Ising model on the simple cubic lattice, with J₁, J₃, J₄, J₅ and J₆

The infinite simple cubic lattice consists of the integer points (x, y, z), with metric R² = x² + y² + z². Each site has a spin σ = ±1, and H = Σ J σᵢσⱼ, counting each pair once, with couplings labelled by symmetry class.

class | R² | example | pairs per site
1 | 1 | (0,0,0) to (1,0,0) | 3
3 | 3 | (0,0,0) to (1,1,1) | 4
4 | 4 | (0,0,0) to (2,0,0) | 3
5 | 5 | (0,0,0) to (2,1,0) | 12
6 | 6 | (0,0,0) to (2,1,1) | 12

Bound the ground-state energy per site, E₀, for (J₁, J₃, J₄, J₅, J₆) = (4, 1, 4, 1, 1), (−6, 1, −1, 1, 1), (4, 1, 1, 1, 2) and (−3, −1, 1, −1, 1).

With spatial averages C = ⟨σᵢσⱼ⟩, the energy per site is E = 3J₁C₁ + 4J₃C₃ + 3J₄C₄ + 12J₅C₅ + 12J₆C₆. An inequality that holds in every state of a small cluster can be averaged over all the cluster's symmetry images. That makes it a linear constraint on these moments in any configuration, periodic or not. Below, a, b, c, … are the values on a cluster's sites, in order, and brackets give the classes of their pairs. Each step adds a constraint that the last optimum violates, and minimizes E again. The steps were picked from a wider search, with the final certificate known.

For (4, 1, 4, 1, 1), E = 12C₁ + 4C₃ + 12C₄ + 12C₅ + 12C₆. Term by term, E ≥ −52 at the moments (C₁, C₃, C₄, C₅, C₆) = (−1, −1, −1, −1, −1).
On the triangle a (0,0,0), b (2,0,0), c (1,2,1) [ab in class 4; ac, bc in 6], ⟨(a+b+c)²⟩ = 3 + 2C₄ + 4C₆ ≥ 1, as the sum is odd, so L₁ = 1 + C₄ + 2C₆ ≥ 0. It was −2 at the last optimum; now linear programming gives E ≥ −40 at (−1, −1, −1, −1, 0).
On the triangle a (0,0,0), b (2,0,0), c (1,2,0) [ab in 4; ac, bc in 5], (a+b+c)² ≥ 1 gives L₂ = 1 + C₄ + 2C₅ ≥ 0. It was −2; now E ≥ −28 at (−1, −1, −1, 0, 0).
On (0,0,0), (2,0,0), (1,1,1) [ac, bc in 3; ab in 4], (a+b+c)² ≥ 1 gives L₃ = 1 + 2C₃ + C₄ ≥ 0. It was −2, but (−1, −1, 1, −1, −1) still reaches −28.
On (0,0,0), (1,2,0), (2,0,1) [ab, ac in 5; bc in 6], (a+b+c)² ≥ 1 gives L₄ = 1 + 2C₅ + C₆ ≥ 0. It was −2; now E ≥ −76/3 at (−1, −1/3, −1/3, −1/3, −1/3).
On (0,0,0), (1,0,0), (2,0,0) [ab, bc in 1; ac in 4], (a+b+c)² ≥ 1 gives L₅ = 1 + 2C₁ + C₄ ≥ 0. It was −4/3; now E ≥ −52/3 at (−1/3, −1/3, −1/3, −1/3, −1/3).
On a (0,−1,0), b (0,0,0), c (2,0,0), d (0,1,0), e (2,0,1) [ab, bd, ce in 1; ad, bc in 4; ac, be, cd in 5; ae, de in 6], ⟨(a+b+c+d+e)²⟩ = 5 + 6C₁ + 4C₄ + 6C₅ + 4C₆ ≥ 1, so L₆ = 2 + 3C₁ + 2C₄ + 3C₅ + 2C₆ ≥ 0. It was −4/3; now E ≥ −12 at (−1, −1, 1, 1/3, −1).
The certificate is E + 12 = 2L₁ + 2L₃ + 4L₆, in which no term is negative. From above, a search of periodic cells suggests σ = −1 only where x + y − z ≡ 0, 1 mod 4 (4-site cell). Per cell 6 of 12, 8 of 16, 12 of 12, 24 of 48 and 24 of 48 pairs are antiparallel, and the moments are (0, 0, −1, 0, 0), so E₀ = −12.
Relative to the ordering energy (a uniformly random configuration’s energy minus this one’s), 12, the gap went 333%, 233%, 133%, 133%, 111%, 44%, 0, and dropping one constraint reopens it to 33% (L₁), 33% (L₃) or 44% (L₆). The simpler choice of σ = −1 only where x + y + z ≡ 0 mod 2 (2-site cell, rock-salt order) has moments (−1, −1, 1, −1, 1), so the certificate's nonzero term is L₁ = 4, and it lies 2·4 = 8 above the lower bound.

For (−6, 1, −1, 1, 1), E = −18C₁ + 4C₃ − 3C₄ + 12C₅ + 12C₆. With L₁ to L₆, E ≥ −37 at (1, −1, 1, 0, −1).
On (1,2,0), (0,0,1), (2,1,2) [all pairs in class 6], (a+b+c)² ≥ 1 gives L₇ = 1 + 3C₆ ≥ 0. It was −2; now E ≥ −33 at (1, −1, 1, −1/3, −1/3).
On (0,0,0), (2,0,0), (0,1,0) [ac in 1; ab in 4; bc in 5], (b+c−a)² ≥ 1 gives L₈ = 1 − C₁ − C₄ + C₅ ≥ 0. It was −4/3; now E ≥ −79/3 at (1, −1/3, −1/3, −1/3, −1/3).
On the sites of L₅, (a−b+c)² ≥ 1 gives L₉ = 1 − 2C₁ + C₄ ≥ 0. It was −4/3; now E ≥ −185/9 at (5/9, −5/9, 1/9, −1/3, −1/3).
On (0,0,0), (1,2,0), (2,1,1) [bc in 3; ab in 5; ac in 6], (a+b+c)² ≥ 1 gives L₁₀ = 1 + C₃ + C₅ + C₆ ≥ 0. It was −2/9; now E ≥ −59/3 at (2/3, −2/3, 1/3, 0, −1/3).
On a (0,0,0), b (2,0,0), c (1,1,0), d (2,1,0), e (0,0,1) [ae, bd, cd in 1; ac, bc in a further class 2, with R² = 2; ce in 3; ab in 4; ad, be in 5; de in 6], ⟨(b+c+e−a−d)²⟩ = 5 − 6C₁ + 2C₃ − 2C₄ + 4C₅ − 2C₆ ≥ 1, so L₁₁ = 2 − 3C₁ + C₃ − C₄ + 2C₅ − C₆ ≥ 0. It was −2/3; now E ≥ −161/9 at (5/9, 1/9, 1/9, −1/3, −1/3).
On a (0,−1,−1), b (1,0,0), c (2,0,0), d (1,1,0), e (0,0,1) [bc, bd in 1; be, cd in 2; ab, de in 3; ae, ce in 5; ac, ad in 6], ⟨(a−b+c+d+e)²⟩ = 5 − 4C₁ + 4C₅ + 4C₆ ≥ 1, so L₁₂ = 1 − C₁ + C₅ + C₆ ≥ 0. It was −2/9; now E ≥ −17 at (2/3, 0, 1/3, 0, −1/3).
The certificate is E + 17 = 4L₇ + L₉ + 4L₁₁ + 4L₁₂. Take σ = −1 only where z ≡ 0, 1 mod 4 (4-site cell). Per cell 2 of 12, 8 of 16, 4 of 12, 24 of 48 and 32 of 48 pairs are antiparallel, which matches the optimum, so E₀ = −17.
Relative to the ordering energy, 17, the gap went 118%, 94%, 55%, 21%, 16%, 5.2%, 0, and dropping one constraint reopens it to 47% (L₇), 7.8% (L₉), 16% (L₁₁) or 5.2% (L₁₂). For general couplings the multipliers are (4J₃ + 8J₆ − J₁ − 2J₄ − 12J₅)/2 on L₇, (−3J₁ − 12J₃ − 6J₄ − 12J₅)/2 on L₈, (−3J₁ − 4J₃ − 12J₅)/2 on L₉, 4J₃ on L₁₁ and (3J₁ − 4J₃ + 6J₄ + 36J₅)/2 on L₁₂. Varying J₅ alone, the proof holds for 7/9 ≤ J₅ ≤ 1.

For (4, 1, 1, 1, 2), E = 12C₁ + 4C₃ + 3C₄ + 12C₅ + 24C₆. With L₁ to L₁₂, E ≥ −185/9 at (−1, −5/9, 1, −1/9, −1/3).
On (0,0,0), (2,1,0), (0,0,1) [ac in 1; ab in 5; bc in 6], (a+b+c)² ≥ 1 gives L₁₃ = 1 + C₁ + C₅ + C₆ ≥ 0. It was −4/9; now E ≥ −53/3 at (−2/3, −2/3, 1/3, 0, −1/3).
On (0,0,0), (1,0,0), (2,1,1) [ab in 1; bc in 3; ac in 6], (a+b+c)² ≥ 1 gives L₁₄ = 1 + C₁ + C₃ + C₆ ≥ 0. It was −2/3; now E ≥ −49/3 at (−1/3, −1/3, 1/3, −1/3, −1/3).
On a (0,0,0), b (2,1,0), c (0,2,0), d (0,0,1), e (2,1,1), add these lines, whose means follow the arrows:
  ad + be → 2C₁
  ac → C₄
  ab + bc + cd + de → 4C₅
  ae + bd + ce → 3C₆
Over 2⁵ states the least sum is −2, so L₁₅ = 2 + 2C₁ + C₄ + 4C₅ + 3C₆ ≥ 0. It was −2/3; now E ≥ −15 at (−2/3, 0, 1/3, 0, −1/3).
The certificate is E + 15 = (1/2)L₆ + (7/2)L₇ + (5/2)L₁₃ + 4L₁₄ + 2L₁₅. Take σ = −1 only where 2x + 2y + z ≡ 0, 1 mod 4 (4-site cell). Per cell 10 of 12, 8 of 16, 4 of 12, 24 of 48 and 32 of 48 pairs are antiparallel, which matches the optimum, so E₀ = −15.
Relative to the ordering energy, 15, the gap went 37%, 18%, 8.9%, 0, and dropping one constraint reopens it to 40% (L₇), 4.4% (L₁₃), 18% (L₁₄) or 8.9% (L₁₅). Dropping just L₆ costs nothing. As C₄ = 1/3 + (1/2)L₆ + (1/6)L₇ − (3/2)L₁₃, any configuration within ε of E₀ has 1/3 − (3/5)ε ≤ C₄ ≤ 1/3 + ε.

For (−3, −1, 1, −1, 1), E = −9C₁ − 4C₃ + 3C₄ − 12C₅ + 12C₆. With L₁ to L₁₅, E ≥ −26 at (1, 1, 1, 1, −1/3).
On the sites of L₁₃, (b+c−a)² ≥ 1 gives L₁₆ = 1 − C₁ − C₅ + C₆ ≥ 0. It was −4/3; now E ≥ −19 at (0, 1, −1, 1, 0).
On the sites of L₃, (a+b−c)² ≥ 1 gives L₁₇ = 1 − 2C₃ + C₄ ≥ 0. It was −2; now E ≥ −46/3 at (−1/3, 1/3, −1/3, 1, −1/3).
On the sites of L₄, (b+c−a)² ≥ 1 gives L₁₈ = 1 − 2C₅ + C₆ ≥ 0. It was −4/3; now E ≥ −40/3 at (1/3, 1/3, −1/3, 1/3, −1/3).
On the sites of L₆, ⟨(a−b−c+d+e)²⟩ = 5 − 6C₁ + 4C₄ − 6C₅ + 4C₆ ≥ 1, so L₁₉ = 2 − 3C₁ + 2C₄ − 3C₅ + 2C₆ ≥ 0. It was −4/3; now E ≥ −38/3 at (1/3, 2/3, 1/3, 1/3, −1/3).
On the sites of L₁₄, (a−b+c)² ≥ 1 gives L₂₀ = 1 − C₁ − C₃ + C₆ ≥ 0. It was −1/3; now E ≥ −34/3 at (1/3, 1/3, 1/3, 1/3, −1/3).
On the sites of L₁₅, add:
  −(ad + be) → −2C₁
  ac → C₄
  −(ab + bc + cd + de) → −4C₅
  ae + bd + ce → 3C₆
Over 2⁵ states the least sum is −2, so L₂₁ = 2 − 2C₁ + C₄ − 4C₅ + 3C₆ ≥ 0. It was −2/3; now E ≥ −10 at (1, 1, 1, 1, 1).
The certificate is E + 10 = (1/6)L₁₇ + (7/6)L₁₈ + (1/3)L₁₉ + (11/3)L₂₀ + (13/6)L₂₁. Take σ = +1 everywhere. Per cell 0 of 3, 0 of 4, 0 of 3, 0 of 12 and 0 of 12 pairs are antiparallel, which matches the optimum, so E₀ = −10.
Relative to the ordering energy, 10, the gap went 160%, 90%, 53%, 33%, 27%, 13%, 0, and dropping one constraint reopens it to 20% (L₂₀) or 13% (L₂₁). Dropping just L₁₇, L₁₈ or L₁₉ costs nothing. As C₃ = 1 − (1/6)L₁₇ − (7/6)L₁₈ − (1/3)L₁₉ − (2/3)L₂₀ + (5/6)L₂₁, and C₃ ≤ 1 always, any configuration within ε of E₀ has 1 − ε ≤ C₃ ≤ 1.

The searches whose results were kept took 3 s.